Counting the bound states of the well e^(−r) + 4r e^(−2r)

In the continuum in three dimensions, H = −∇² + V(r) (ħ = 1, mass ½), with V(r) = −60(e^(−r) + 4r e^(−2r)). For E = 0, −20 and −40, limit the number N(ℓ) of levels below E with angular momentum ℓ, and the total Σ(2ℓ + 1)N(ℓ).

Limits and their constants are rounded outwards to the digits shown (lower ones down, upper ones up), before being turned into whole counts. The tables' limits and the percentages come from the printed numbers.

In t = ln r, N(ℓ) counts the levels of −d²/dt² − q below −λ², where λ = ℓ + ½ and q = r²(E − V). At E = 0, q = 60r²e^(−r) + 240r³e^(−2r), which peaks at r ≈ 1.6. As q ≤ 71.14 ≤ 8.5², only ℓ ≤ 7 can count (Hardy). Each nodal interval needs its own share of ∫q₊^p dt, where q₊ = max(q, 0) (Bargmann for p = 1, otherwise Glaser–Martin–Grosse–Thirring):
∫q₊ dt = 120, times 1/2, gives N ≤ 60.00/λ
∫q₊² dt = 105875/18 ≈ 5881.9, times 3/16, gives N ≤ 1103/λ³
∫q₊⁴ dt ≈ 2.0760×10⁷, times 945/8192, gives N ≤ 2395000/λ⁷
Solvable wells in t, with y ∝ r^b, give both limits. Pöschl and Teller's c + Ay/(1 + y)² has ⌈(√(A + b²/4) − 2√(λ² − c))/b − ½⌉ levels. A negative count means none. Interval arithmetic proves:
(a) Aimed at ℓ = 5, y = (r/1.6)^(3/2) allows q ≥ −70.05 + 560y/(1 + y)², so N ≥ ⌈15.284 − 4√(λ² + 70.05)/3⌉.
(b) Aimed at ℓ = 0, y = (r/1.4)² allows q ≥ −7.36 + 264y/(1 + y)², so N ≥ ⌈7.639 − √(λ² + 7.36)⌉.
(c) Aimed at ℓ = 5, y = (r/1.6)^(5/2) allows q ≤ 10.43 + 248y/(1 + y)², so N ≤ ⌈5.820 − 4√(λ² − 10.43)/5⌉ for λ² > 10.43.
(d) Aimed at ℓ = 0, y = (r/1.6)² allows q ≤ 288y/(1 + y)², so N ≤ ⌈8.000 − λ⌉.
The table has the three integral limits that depend on λ, which are to be rounded down, and the lettered ones, which are to be rounded up. Then come the range that all the limits prove, and the true N from a validated node count.
ℓ | p=1 | p=2 | p=4 | (a) | (b) | (c) | (d) | proved | N
0 | 120 | 8830 | 307000000 | 4.10 | 4.88 | none | 7.50 | 5–8 | 6
1 | 40.0 | 327 | 141000 | 3.94 | 4.53 | none | 6.50 | 5–7 | 6
2 | 24.0 | 70.6 | 3930 | 3.63 | 3.94 | none | 5.50 | 4–6 | 5
3 | 17.2 | 25.8 | 373 | 3.18 | 3.21 | 4.75 | 4.50 | 4–5 | 4
4 | 13.4 | 12.2 | 64.1 | 2.61 | 2.38 | 3.32 | 3.50 | 3–4 | 3
5 | 10.91 | 6.63 | 15.8 | 1.93 | 1.50 | 2.26 | 2.50 | 2–3 | 3
6 | 9.24 | 4.02 | 4.89 | 1.15 | 0.59 | 1.31 | 1.50 | 2 | 2
7 | 8.00 | 2.62 | 1.80 | 0.29 | −0.34 | 0.41 | 0.50 | 1 | 1
The total, 178, is bracketed by 5 + 15 + 20 + 28 + 27 + 22 + 26 + 15 = 158 and 8 + 21 + 30 + 35 + 36 + 33 + 26 + 15 = 204. For ℓ ≤ 7, Bargmann alone allows 943, and all the integrals 720. Numerically, as λ rises from ½, N drops at λ ≈ 1.877, 3.183, 4.419, 5.608, 6.764 and 7.893. These have Σλ ≈ 29.744 and Σλ³ ≈ 1102.7, which are 50% and 99.97% of their Lieb–Thirring limits, 60.00 and 1103.

At E = −20, q = 20r²(−1 + 3e^(−r) + 12r e^(−2r)), which peaks at r ≈ 1.1 and vanishes at 1.87. As q ≤ 35.38 ≤ 6.5², only ℓ ≤ 5 can count. The integrals are about 41.768, 1030.1 and 908690, so N ≤ 20.89/λ, 193.2/λ³ and 104900/λ⁷.
Morse's c + A(2y − y²) has ⌈(√A − √(λ² − c))/|b| − ½⌉ levels.
(a) Aimed at ℓ = 4, y = r/1.1 allows q ≥ −37.43 + 72(2y − y²), so N ≥ ⌈7.985 − √(λ² + 37.43)⌉.
(b) Aimed at ℓ = 0, y = (r/1.1)² allows q ≥ −0.04 + 35(2y − y²), so N ≥ ⌈2.458 − √(λ² + 0.04)/2⌉.
(c) Aimed at ℓ = 4, y = (r/1.1)³ allows q ≤ 6.4 + 116y/(1 + y)², so N ≤ ⌈3.125 − 2√(λ² − 6.4)/3⌉ for λ² > 6.4.
(d) Aimed at ℓ = 0, y = r^(5/2) allows q ≤ 0.08 + 148y/(1 + y)², so N ≤ ⌈4.392 − 4√(λ² − 0.08)/5⌉.
ℓ | p=1 | p=2 | p=4 | (a) | (b) | (c) | (d) | proved | N
0 | 41.8 | 1550 | 13500000 | 1.84 | 2.18 | none | 4.07 | 3–5 | 3
1 | 13.93 | 57.3 | 6140 | 1.68 | 1.70 | none | 3.22 | 2–4 | 3
2 | 8.36 | 12.4 | 172 | 1.37 | 1.20 | none | 2.41 | 2–3 | 2
3 | 5.97 | 4.51 | 16.4 | 0.93 | 0.70 | 1.52 | 1.61 | 1–2 | 2
4 | 4.65 | 2.13 | 2.81 | 0.39 | 0.20 | 0.65 | 0.80 | 1 | 1
5 | 3.80 | 1.17 | 0.69 | −0.25 | −0.30 | −0.13 | −0.002 | 0 | 0
The total, 45, is bracketed by 3 + 6 + 10 + 7 + 9 = 35 and 5 + 12 + 15 + 14 + 9 = 55.

At E = −40, q = 20r²(−2 + 3e^(−r) + 12r e^(−2r)), which peaks at r ≈ 0.84 and vanishes at 1.29. As q ≤ 16.57 ≤ 4.5², only ℓ ≤ 3 can count. The integrals are about 17.4881, 200.00 and 38458, so N ≤ 8.745/λ, 37.50/λ³ and 4437/λ⁷.
(a) Aimed at ℓ = 2, y = (r/0.84)^(3/2) allows q ≥ −4.73 + 21(2y − y²), so N ≥ ⌈2.555 − 2√(λ² + 4.73)/3⌉.
(b) Aimed at ℓ = 0, y = (r/0.87)² allows q ≥ −0.09 + 16(2y − y²), so N ≥ ⌈1.500 − √(λ² + 0.09)/2⌉.
(c) Aimed at ℓ = 2, y = (r/0.77)⁴ allows q ≤ 3.15 + 60y/(1 + y)², so N ≤ ⌈1.500 − √(λ² − 3.15)/2⌉ for λ² > 3.15.
(d) Aimed at ℓ = 0, y = (r/0.7)³ allows q ≤ 0.16 + 76y/(1 + y)², so N ≤ ⌈2.449 − 2√(λ² − 0.16)/3⌉.
ℓ | p=1 | p=2 | p=4 | (a) | (b) | (c) | (d) | proved | N
0 | 17.5 | 300 | 568000 | 1.06 | 1.20 | none | 2.25 | 2–3 | 2
1 | 5.83 | 11.2 | 260 | 0.79 | 0.73 | none | 1.49 | 1–2 | 1
2 | 3.50 | 2.40 | 7.27 | 0.34 | 0.24 | 0.62 | 0.81 | 1 | 1
3 | 2.50 | 0.88 | 0.69 | −0.20 | −0.26 | −0.008 | 0.14 | 0 | 0
The total, 10, is bracketed by 2 + 3 + 5 = 10 and 3 + 6 + 5 = 14.